Quenched free energy of a disordered interface between two walls

An interface has heights 0 to 3, and at each step stays level, with weight x, or moves by one. It then gains the weight u at height 0 or v at height 3. Steps are independently of type A with v = 2, B with v = 6 or C with v = 4, equally likely, and x = 3 and u = 1 throughout. Bound γ = lim ⟨ln Z⟩/N = −βf per step.

Bounds are rounded outwards (lower ones down, upper ones up), and the gaps between them come from the printed numbers.

The state is the height. From the old state (row) to the new (column), the transfer matrices are A = [3 1 0 0; 1 3 1 0; 0 1 3 2; 0 0 1 6], B = [3 1 0 0; 1 3 1 0; 0 1 3 6; 0 0 1 18] and C = [3 1 0 0; 1 3 1 0; 0 1 3 4; 0 0 1 12].

By Jensen, averaging Z itself bounds γ from above: (1/3)A + (1/3)B + (1/3)C = [3 1 0 0; 1 3 1 0; 0 1 3 4; 0 0 1 12] has the characteristic polynomial λ⁴ − 21λ³ + 129λ² − 297λ + 220 and top eigenvalue 12.4291, so γ ≤ 2.5201. Multiplying each type's matrix by some c > 0 only adds ⟨ln c⟩ to γ, but can improve this annealed bound (Morita). Annealing shifts the types' frequencies to 0.174, 0.493 and 0.333, and c = (6, 2, 3) counters that. It gives [33 11 0 0; 11 33 11 0; 0 11 33 36; 0 0 11 108]/3, with eigenvalue 37.6815, and subtracting (1/3) ln 6 + (1/3) ln 2 + (1/3) ln 3 leaves γ ≤ 2.4347. Such weights on runs of 2 and 3 steps give 2.4343 and 2.4343. From below, ln Z is convex in the entries' logarithms, so each entry may be replaced by its geometric mean: [3 1 0 0; 1 3 1 0; 0 1 3 3.63424; 0 0 1 10.9027] has eigenvalue 11.3447, and γ ≥ 2.4287.

End the product of matrices with the column e = (1, 2, 4, 3), which doesn't change γ. A step M after the k steps W multiplies Z by a weighted mean of the ratios of WMe's components to We's, whatever came earlier. So the mean logarithms of the least and greatest ratio bound γ.
k = 0: Ae = (5, 11, 20, 22): 5 to 22/3; Be = (5, 11, 32, 58): 5 to 58/3; Ce = (5, 11, 26, 40): 5 to 40/3. So ln 5 ≤ γ ≤ (1/3) ln(22/3) + (1/3) ln(58/3) + (1/3) ln(40/3), or 1.609 ≤ γ ≤ 2.515.
k = 1: AAe = (26, 58, 115, 152): 26/5 to 76/11; ABe = (26, 70, 223, 380): 26/5 to 190/11; ACe = (26, 64, 169, 266): 26/5 to 133/11; BAe = (26, 58, 203, 416): 26/5 to 208/29; BBe = (26, 70, 455, 1076): 26/5 to 538/29; BCe = (26, 64, 329, 746): 26/5 to 373/29; CAe = (26, 58, 159, 284): 26/5 to 71/10; CBe = (26, 70, 339, 728): 26/5 to 91/5; CCe = (26, 64, 249, 506): 26/5 to 253/20. So 1.648 ≤ γ ≤ 2.458.

Gaps are relative to the plain annealed bound's excess over the last row's midpoint, 0.0878.
k | sequences | γ ≥ | γ ≤ | gap | time
1 | 9 | 1.648 | 2.458 | 923% | <0.01 s
2 | 27 | 1.697 | 2.443 | 850% | <0.01 s
3 | 81 | 1.829 | 2.438 | 694% | <0.01 s
4 | 243 | 2.027 | 2.436 | 466% | <0.01 s
5 | 729 | 2.206 | 2.435 | 261% | <0.01 s
6 | 2,187 | 2.322 | 2.435 | 129% | 0.01 s
7 | 6,561 | 2.383 | 2.435 | 59% | 0.04 s
8 | 19,683 | 2.412 | 2.435 | 26% | 0.1 s
10 | 177,147 | 2.4303 | 2.4343 | 4.6% | 1 s

The periodic chain ABC = [36 29 9 4; 29 45 35 96; 9 31 96 696; 1 12 142 1404] grows at 2.4325 per step, within the bounds. Long pure stretches, with eigenvalues 6.6052, 18.3915 and 12.4291, give 2.4399, above γ.